Onsager's bound for Ra

In atomic units and in the continuum, 88 electrons around a fixed charge 88 have H = Σ (pᵢ²/2 − 88/rᵢ) + Σ 1/rᵢⱼ, with 3828 pairs. Bound the lowest energy E.

Final and intermediate bounds are rounded outwards (lower ones down, upper ones up), with their coefficients rounded in the safe direction. Gaps and percentages come from the printed numbers.

1. Bare shells. The repulsion is positive and can be dropped. The levels −3872/n², with 2n² places each, fill as 2, 8, 18, 32, 28, so E ≥ −3872·(2 + 8/4 + 18/9 + 32/16 + 28/25) ≥ −35320.

2. Screened shells. Let v = δ/(e^(δr) − 1). Lowering the centrifugal 1/r² to v² + δv makes −88v solvable (Eckart), with levels −(88/n − nδ/2)²/2 for all ℓ < n. Once n²δ ≥ 176 a level counts as 0, which is higher. Their filled sum is at least
S = −(88 − δ/2)² − 4(44 − δ)² − 9(88/3 − 3δ/2)² − 16(22 − 2δ)² = −30976 + 2640δ − 177δ²/2, if δ ≥ 7.04, which unbinds n = 5 and leaves 28 of the 88 at zero energy.
A cloud with potential Q(1/r − v) turns p²/2 − 88/r into Q/88 of the screened operator plus 1 − Q/88 of the bare one, and each is filled separately.

3. One kernel for everything. The kernel w = 1/r − v has a positive Fourier transform (Mathieu's inequality), and w(0) = δ/2. So the w-energy of 88 unit charges and a central −Q, self-energies included, isn't negative: Σ 1/rᵢⱼ ≥ QΣ w(rᵢ) − (88 + Q²)δ/4. Here and below, the rows show the best Q from a scan of integers, and a few others.
Q = 44: E ≥ (1/2)S − (1/2)·35320 − (88/4 + 1936/4)δ ≥ −33150 + 814δ − 44.25δ², at least −29410 for δ = 9.2.
Q = 58: E ≥ (29/44)S − (15/44)·35320 − (88/4 + 3364/4)δ ≥ −32460 + 877δ − 58.33δ², at least −29170 for δ = 7.5.
Q = 88: E ≥ S − (88/4 + 7744/4)δ ≥ −30980 + 682δ − 88.5δ², at least −30600 for δ = 7.1.

4. Onsager's inequality. The kernel (1 − e^(−μr))/r < 1/r is positive definite, and completing its square about a potential u(r)/r with u(0) = 0 gives Σ 1/rᵢⱼ ≥ Σ u(rᵢ)/rᵢ − ½∫(u′² + u″²/μ²)dr − 44μ. For u = Q(1 − rv) the integral term is Q²(δ + δ³/(5μ²))(15 − π²)/36, and (15 − π²)/36 < 1/7. The best μ/δ is near (Q²/770)^(1/3).
Q = 44, μ = 1.4δ: E ≥ (1/2)S − (1/2)·35320 − (1936/7 + 1936/(35·1.4²) + 88·1.4/2)δ ≥ −33150 + 953.6δ − 44.25δ², at least −28020 for δ = 11.
Q = 66, μ = 1.8δ: E ≥ (3/4)S − (1/4)·35320 − (4356/7 + 4356/(35·1.8²) + 88·1.8/2)δ ≥ −32070 + 1240δ − 66.38δ², at least −26280 for δ = 9.3.
Q = 88, μ = 2.2δ: E ≥ S − (7744/7 + 7744/(35·2.2²) + 88·2.2/2)δ ≥ −30980 + 1391δ − 88.5δ², at least −25520 for δ = 7.9.

5. A trial state. For this bound, take the filling 1s² 2p⁶ 2s² 3d¹⁰ 3s² 3p⁶ 4f¹⁴ 4s² 4p⁶ 4d¹⁰ 5g¹⁸ 5s² 5p⁶ 5d², which needn't be the atom's own. Average over determinants and drop exchange. By Newton's theorem each pair repels by at most ⟨1/r⟩ of its later member, so each subshell sees a point charge Z* and can be hydrogenic. Within a nodeless one there is a further factor 1 − C(4n, 2n)/16ⁿ, at most 5/8 for 1s, 0.73 for 2p, 0.78 for 3d, 0.81 for 4f and 0.83 for 5g. Some combination of hydrogenic 3d, 4d and 5d is orthogonal to the 3d and 4d already chosen, and serves as 5d with energy at most −Z*²/50; likewise for 2s, 3s, 3p, 4s, 4p, 4d, 5s and 5p.
1s²: Z* = 88 − 5/16 = 87.6875, energy −2·87.6875²/2 ≤ −7689
2p⁶: Z* = 88 − 2 − 2.5·0.73 = 84.175, energy −6·84.175²/8 ≤ −5314
2s²: Z* = 88 − 8 − 0.5 = 79.5, energy −2·79.5²/8 ≤ −1580
3d¹⁰: Z* = 88 − 10 − 4.5·0.78 = 74.49, energy −10·74.49²/18 ≤ −3082
3s²: Z* = 88 − 20 − 0.5 = 67.5, energy −2·67.5²/18 ≤ −506
3p⁶: Z* = 88 − 22 − 2.5 = 63.5, energy −6·63.5²/18 ≤ −1344
4f¹⁴: Z* = 88 − 28 − 6.5·0.81 = 54.735, energy −14·54.735²/32 ≤ −1310
4s²: Z* = 88 − 42 − 0.5 = 45.5, energy −2·45.5²/32 ≤ −129
4p⁶: Z* = 88 − 44 − 2.5 = 41.5, energy −6·41.5²/32 ≤ −322
4d¹⁰: Z* = 88 − 50 − 4.5 = 33.5, energy −10·33.5²/32 ≤ −350
5g¹⁸: Z* = 88 − 60 − 8.5·0.83 = 20.945, energy −18·20.945²/50 ≤ −157
5s²: Z* = 88 − 78 − 0.5 = 9.5, energy −2·9.5²/50 ≤ −3.6
5p⁶: Z* = 88 − 80 − 2.5 = 5.5, energy −6·5.5²/50 ≤ −3.6
5d²: Z* = 88 − 86 − 0.5 = 1.5, energy −2·1.5²/50 = −0.09
The sum is −21790.29, and rounding up, E ≤ −21790.

Result: −25520 ≤ E ≤ −21790. Relative to the trial state's total binding, 21790, the gaps are 62.1% (no repulsion), 33.9% (Onsager, one kernel) and 17.1% (Onsager). Screening with Q = 88 closes 72.4% of the first gap.

Uncertified slack: at Q = 88 and δ = 7.9 the true one-particle levels are 1s² −3532, 2s² −652, 2p⁶ −646, 3s² −153, 3p⁶ −148, 3d¹⁰ −138, 4s² −19, 4p⁶ −16, 4d¹⁰ −7.9, with 42 left near zero. They sum to about −15031, against S ≈ −15643, so step 2 loses 612. A numerical mean field with exchange gives −23095, which is 1305 below the trial bound. That leaves 1813 of the gap 3730 to Onsager's step and that estimate's own error.